Weighted cluster bounds for the Kondo lattice model on the square lattice at n = 5/6

Spin-½ electrons move on an infinite two-dimensional lattice. Each site i also has a localized spin ½, labelled i′. The bond vectors, in the lattice basis, are (1,0), (0,1). Each site has four bonds.

  H = −Σ_bonds t T_ij + Σ_sites J_K S_i·S_i′,

with T_ij = Σ_σ (c†_iσ c_jσ + h.c.), n_i = n_i↑ + n_i↓ and S_i the spin at i. Here t = 1 and J_K = −2. There are n = 5/6 electrons per site, and e is the ground-state energy per site. How well do clusters of 2 to 6 sites, and stars, bound e from below?

Bounds are rounded outwards (lower ones down, upper ones up), and levels are rounded down unless marked “about”. Unless stated otherwise, gaps and percentages come from the printed numbers.

Single bonds. Sharing each site's terms equally among its bonds writes H as a sum of two-site operators h.
  2 per cell: h = −T_12 − 0.5(S_1·S_1′ + S_2·S_2′). With N = 0 to 4 electrons the lowest levels are 0, −1.125, −2.0373, −1.125 and 0.
A bond holds N = 5/3 on average, and the cheapest mixture has N = 1 and 2, with weights 1/3 and 2/3, so e ≥ 2 × [1/3 × (−1.125) + 2/3 × (−2.0373)] = −3.4664.

Stars. Give each site its own terms, with μ = −0.5, and half of each of its bonds. Its neighbours then enter through a single orbital 2, with hopping ½√(Σt²).
  Σt² = 4 × 1², so h = −T_12 − 2 S_1·S_1′ + 0.5 n_1, with lowest levels 0, −1, −1.6765, 0.5 − 0.5√5 ≥ −0.6181 and 1 for N = 0 to 4.
So e ≥ −1.6765 − 0.5 × 5/6 ≥ −2.0932.

Upper bounds come from trial states. Uncorrelated sites, filled at random so as to minimize just the on-site terms, have energy −5/12. A Fermi sea among frozen local spins (a net spin of 0.07 per site) gives e ≤ −1.6711. Separate strips holding 3/4 of the bonds, in matrix-product states of bond dimension 50, give e ≤ −1.4795. A gap is the distance from a lower bound to −1.6711, relative to the energy −5/12 + 1.6711 ≈ 1.2544 gained over the uncorrelated sites.

Anderson's clusters. Averaging a ground state over the lattice's symmetries keeps its energy and gives equivalent terms equal means. So if a cluster operator h has the same total coefficient, for each type of term, as one cell of H − μ Σ n_i, then e − (5/6)μ = ⟨h⟩, which is at least the lowest level λ of h over all sectors of particle number and Sᶻ. Each bound has its own best μ, and a cluster's means refer to a mixture of the lowest states of h with the right density. The table gives the lower bound on e when each total is shared equally, and when the shares are optimized. Sites are named by position, so 10 is the site at (1,0).
row | sites | shape | bonds | largest sector | equal weights | optimized | gap | seconds
(a) | 00 01 10 | path | 2 | 56 | −2.9580 | −2.8823 | 97% | <0.1
(b) | 00 01 10 11 | 4-ring | 4 | 346 | −2.2059 | −2.2059 | 43% | <0.1
(c) | 00 01 02 11 | star | 3 | 346 | −2.5073 | −2.3850 | 57% | 0.2
(d) | 00 01 02 10 11 | 4-ring, one dangling site | 5 | 2252 | −2.3448 | −2.1830 | 41% | 3
(e) | 01 10 11 12 21 | star | 4 | 2252 | −2.2395 | −2.0909 | 33% | 2
(f) | 00 01 02 10 11 12 | two 4-rings | 7 | 15184 | −2.1955 | −2.1272 | 36% | 48
(g) | 01 02 10 11 12 21 | 4-ring, two dangling sites | 6 | 15184 | −2.2588 | −2.0908 | 33% | 73
With equal weights (d), (e) and (g) each lose to some smaller cluster. Optimized, (d) with 5 sites beats every equal-weight row. At equal size, optimized (e) beats (d) and (g) beats (f) despite having fewer bonds.

Number the sites as listed, from 1. Row (a) has bonds 12 13. Its optimized weights, at μ = −0.52, round to
  h = −2(T_12 + T_13)/2 − 2 S_1·S_1′ + 0.52 n_1.
With 0, 1, 2, … electrons the lowest levels are about 0.00, −1.40, −2.449, −2.449, −2.449, −0.97, 1.04. The proved minimum gives e ≥ −2.4489 − 0.52 × 5/6 ≥ −2.8823.

Row (c) has bonds 12 23 24. Its optimized weights, at μ = −0.44, round to
  h = −2(T_12 + T_23 + T_24)/3 − 2 S_2·S_2′ + 0.44 n_2.
The levels are about 0.00, −1.19, −2.018, −2.018, −2.018, −2.018, −2.018, −0.84, 0.88. The proved minimum gives e ≥ −2.0183 − 0.44 × 5/6 ≥ −2.3850.

Row (d) has bonds 12 14 23 25 45. Its optimized weights, at μ = −0.45, round to
  h = −1.03(T_12 + T_25)/2 − 0.83(T_14 + T_45)/2 − 0.14 T_23 − 0.57(S_1·S_1′ + S_5·S_5′)/2 − 0.96 S_2·S_2′ − 0.02 S_3·S_3′ − 0.45 S_4·S_4′ + 0.13(n_1 + n_5)/2 + 0.18 n_2 + 0.04 n_3 + 0.1 n_4.
The levels are about 0.00, −0.97, −1.75, −1.807, −1.808, −1.808, −1.69, −1.56, −1.28, −0.29, 0.90. The proved minimum gives e ≥ −1.8083 − 0.45 × 5/6 = −2.1833. A separate certificate, not shown, has less rounded coefficients, and its own minimum over all particle numbers gives −2.1830.

Row (e) has bonds 13 23 34 35. In its certificate, at μ = −0.4, h is the sum over rows of the coefficient times the average of the operators.
operators | equal share | mean at equal shares (uncertified) | optimized coefficient, rounded
S_i·S_i′, total −2:
  S_1·S_1′, S_2·S_2′, S_4·S_4′, S_5·S_5′ | 4/5 | 0.15 | 0
  S_3·S_3′ | 1/5 | 0.04 | −2
n_i, total 0.4:
  n_1, n_2, n_4, n_5 | 4/5 | 0.79 | 0
  n_3 | 1/5 | 0.99 | 0.4
The terms that leave no choice add −2(T_13 + T_23 + T_34 + T_35)/4.
The levels are about 0.00, −1.05, −1.758, −1.758, −1.758, −1.758, −1.758, −1.758, −1.758, −0.75, 0.80. The proved minimum gives e ≥ −1.7576 − 0.4 × 5/6 ≥ −2.0910. Keeping more decimals of the minimum gives −2.0909. Equal weights let ⟨n_3⟩ exceed ⟨n_1⟩ by 0.20, and the optimum brings both to about 0.83.

Reweighting (e) gains 0.1486, or 26% of its gap at equal weights. By the unrounded bounds of separate runs, reweighting only S_i·S_i′ gives 78% of that gain and only n_i gives 17%.

The gap 0.4198 of (e) splits among the terms of H by the difference of their uncertified means:
term | coefficient per site | mean in the bound | in the best trial state | part of the gap
T_ij | −2 | 0.947 | 0.766 | 0.362
S_i·S_i′ | −2 | 0.099 | 0.070 | 0.058

Result: −2.0908 ≤ e ≤ −1.6711, a gap of 33%. The lower bound comes from row (g), by a separate certificate that is not shown.